Local energies for the three-state quantum Potts model on two triangles that share a side

The bonds ⟨ij⟩ are 1–2, 1–3, 2–3, 2–4, 3–4. Each site has one of three colours. A bond with equal colours has energy J, and each change of one site's colour has amplitude −h. Enclose the lowest eigenvalue E₀ for
  (a) J = 3; h = 1
  (b) J = −3; h = 2
  (c) J = −1; h = 2

Bounds are rounded outwards (lower ones down, upper ones up). Percentages come from the rounded numbers as printed.

(a) No off-diagonal element is positive, so by Perron–Frobenius some ground state is nonnegative and has every symmetry. Up to the site permutations (1 4) and (2 3), and renaming the colours, the amplitudes (with their weights) are ψ₁ on AAAA (3), ψ₂ on AAAB (12), ψ₃ on AABA (12), ψ₄ on AABB (12), ψ₅ on AABC (24), ψ₆ on ABBA (6), ψ₇ on ABBC (6), ψ₈ on ABCA (6). The weight w counts the configurations that share an amplitude. H is symmetric for the squared norm Σ wψ², and ⟨H⟩ = Σ wψ(Hψ)/Σ wψ². On the amplitudes, H acts as
  (Hψ)₁ = 15ψ₁ − 4ψ₂ − 4ψ₃
  (Hψ)₂ = −ψ₁ + 8ψ₂ − 2ψ₄ − 2ψ₅ − ψ₆ − ψ₇
  (Hψ)₃ = −ψ₁ + 5ψ₃ − 2ψ₄ − 2ψ₅ − ψ₆ − ψ₈
  (Hψ)₄ = −2ψ₂ − 2ψ₃ + 6ψ₄ − 4ψ₅
  (Hψ)₅ = −ψ₂ − ψ₃ − 2ψ₄ + ψ₅ − ψ₇ − ψ₈
  (Hψ)₆ = −2ψ₂ − 2ψ₃ + 3ψ₆ − 2ψ₇ − 2ψ₈
  (Hψ)₇ = −2ψ₂ − 4ψ₅ − 2ψ₆ + 3ψ₇
  (Hψ)₈ = −2ψ₃ − 4ψ₅ − 2ψ₆
The row sums are 7, 1, −2, −2, −5, −5, −5, −8, so E₀ ≥ −8 (Gershgorin).

For any positive ψ, the lowest level is a weighted average of the entry-by-entry ratios Hψ/ψ, as the overlap of ψ with that nonnegative ground state shows. So the least ratio is a lower bound (Barta), while ⟨H⟩ is an upper bound. ψ = (1, 2, 2, 2, 3, 3, 3, 5) gives Hψ = (−1, −1, −9, −8, −13, −15, −13, −22), with ratios of about −1, −0.5, −4.5, −4, −4.33, −5, −4.33, −4.4. The least gives E₀ ≥ −5, and ⟨H⟩ = (−3 − 24 − 216 − 192 − 936 − 270 − 234 − 660)/(3 + 48 + 48 + 48 + 216 + 54 + 54 + 150) = −845/207 ≤ −4.0821.

ψ = (3, 4, 6, 5, 8, 9, 8, 15) gives Hψ = (5, −14, −23, −22, −35, −39, −34, −62), with ratios of about 1.67, −3.5, −3.83, −4.4, −4.375, −4.33, −4.25, −4.13. The least gives E₀ ≥ −22/5 = −4.4, and ⟨H⟩ = (45 − 672 − 1656 − 1320 − 6720 − 2106 − 1632 − 5580)/(27 + 192 + 432 + 300 + 1536 + 486 + 384 + 1350) = −6547/1569 ≤ −4.1727.

Hence −4.4 ≤ E₀ ≤ −4.1727, a gap of 5.4% of the trial energy's depth below the best unsymmetrized configuration (at 0). Numerically (uncertified) E₀ ≈ −4.1897, so the lower bound has 93% of the slack.

(b) Now
  (Hψ)₁ = −15ψ₁ − 8ψ₂ − 8ψ₃
  (Hψ)₂ = −2ψ₁ − 11ψ₂ − 4ψ₄ − 4ψ₅ − 2ψ₆ − 2ψ₇
  (Hψ)₃ = −2ψ₁ − 8ψ₃ − 4ψ₄ − 4ψ₅ − 2ψ₆ − 2ψ₈
  (Hψ)₄ = −4ψ₂ − 4ψ₃ − 6ψ₄ − 8ψ₅
  (Hψ)₅ = −2ψ₂ − 2ψ₃ − 4ψ₄ − 7ψ₅ − 2ψ₇ − 2ψ₈
  (Hψ)₆ = −4ψ₂ − 4ψ₃ − 3ψ₆ − 4ψ₇ − 4ψ₈
  (Hψ)₇ = −4ψ₂ − 8ψ₅ − 4ψ₆ − 3ψ₇
  (Hψ)₈ = −4ψ₃ − 8ψ₅ − 4ψ₆
The row sums are −31, −25, −22, −22, −19, −19, −19, −16, so E₀ ≥ −31.

ψ = (6, 3, 3, 3, 2, 2, 2, 2) gives Hψ = (−138, −73, −64, −58, −46, −46, −42, −36), with ratios of about −23, −24.33, −21.33, −19.33, −23, −23, −21, −18. The least gives E₀ ≥ −73/3 ≥ −24.3334, and ⟨H⟩ = (−2484 − 2628 − 2304 − 2088 − 2208 − 552 − 504 − 432)/(108 + 108 + 108 + 108 + 96 + 24 + 24 + 24) = −22.

ψ = (19, 10, 8, 8, 6, 6, 6, 5) gives Hψ = (−429, −228, −180, −168, −132, −134, −130, −104), with ratios of about −22.58, −22.8, −22.5, −21, −22, −22.33, −21.67, −20.8. The least gives E₀ ≥ −114/5 = −22.8, and ⟨H⟩ = (−24453 − 27360 − 17280 − 16128 − 19008 − 4824 − 4680 − 3120)/(1083 + 1200 + 768 + 768 + 864 + 216 + 216 + 150) ≤ −22.1943.

Hence −22.8 ≤ E₀ ≤ −22.1943, a gap of 8.4% of the trial energy's depth below the best unsymmetrized configuration (at −15). Numerically E₀ ≈ −22.2252, so the lower bound has 95% of the slack.

(c) Now
  (Hψ)₁ = −5ψ₁ − 8ψ₂ − 8ψ₃
  (Hψ)₂ = −2ψ₁ − 5ψ₂ − 4ψ₄ − 4ψ₅ − 2ψ₆ − 2ψ₇
  (Hψ)₃ = −2ψ₁ − 4ψ₃ − 4ψ₄ − 4ψ₅ − 2ψ₆ − 2ψ₈
  (Hψ)₄ = −4ψ₂ − 4ψ₃ − 2ψ₄ − 8ψ₅
  (Hψ)₅ = −2ψ₂ − 2ψ₃ − 4ψ₄ − 5ψ₅ − 2ψ₇ − 2ψ₈
  (Hψ)₆ = −4ψ₂ − 4ψ₃ − ψ₆ − 4ψ₇ − 4ψ₈
  (Hψ)₇ = −4ψ₂ − 8ψ₅ − 4ψ₆ − ψ₇
  (Hψ)₈ = −4ψ₃ − 8ψ₅ − 4ψ₆
The row sums are −21, −19, −18, −18, −17, −17, −17, −16, so E₀ ≥ −21.

ψ = (6, 5, 4, 4, 4, 4, 4, 4) gives Hψ = (−102, −85, −76, −76, −70, −72, −72, −64), with ratios −17, −17, −19, −19, −17.5, −18, −18, −16. The least gives E₀ ≥ −19, and ⟨H⟩ = (−1836 − 5100 − 3648 − 3648 − 6720 − 1728 − 1728 − 1536)/(108 + 300 + 192 + 192 + 384 + 96 + 96 + 96) = −1081/61 ≤ −17.7213.

ψ = (16, 13, 12, 12, 11, 11, 11, 10) gives Hψ = (−280, −233, −214, −212, −195, −195, −195, −180), with ratios of about −17.5, −17.92, −17.83, −17.67, −17.73, −17.73, −17.73, −18. The least gives E₀ ≥ −18, and ⟨H⟩ = (−13440 − 36348 − 30816 − 30528 − 51480 − 12870 − 12870 − 10800)/(768 + 2028 + 1728 + 1728 + 2904 + 726 + 726 + 600) = −8298/467 ≤ −17.7687.

Hence −18 ≤ E₀ ≤ −17.7687, a gap of 1.8% of the trial energy's depth below the best unsymmetrized configuration (at −5). Numerically E₀ ≈ −17.7695, so the lower bound has over 99% of the slack.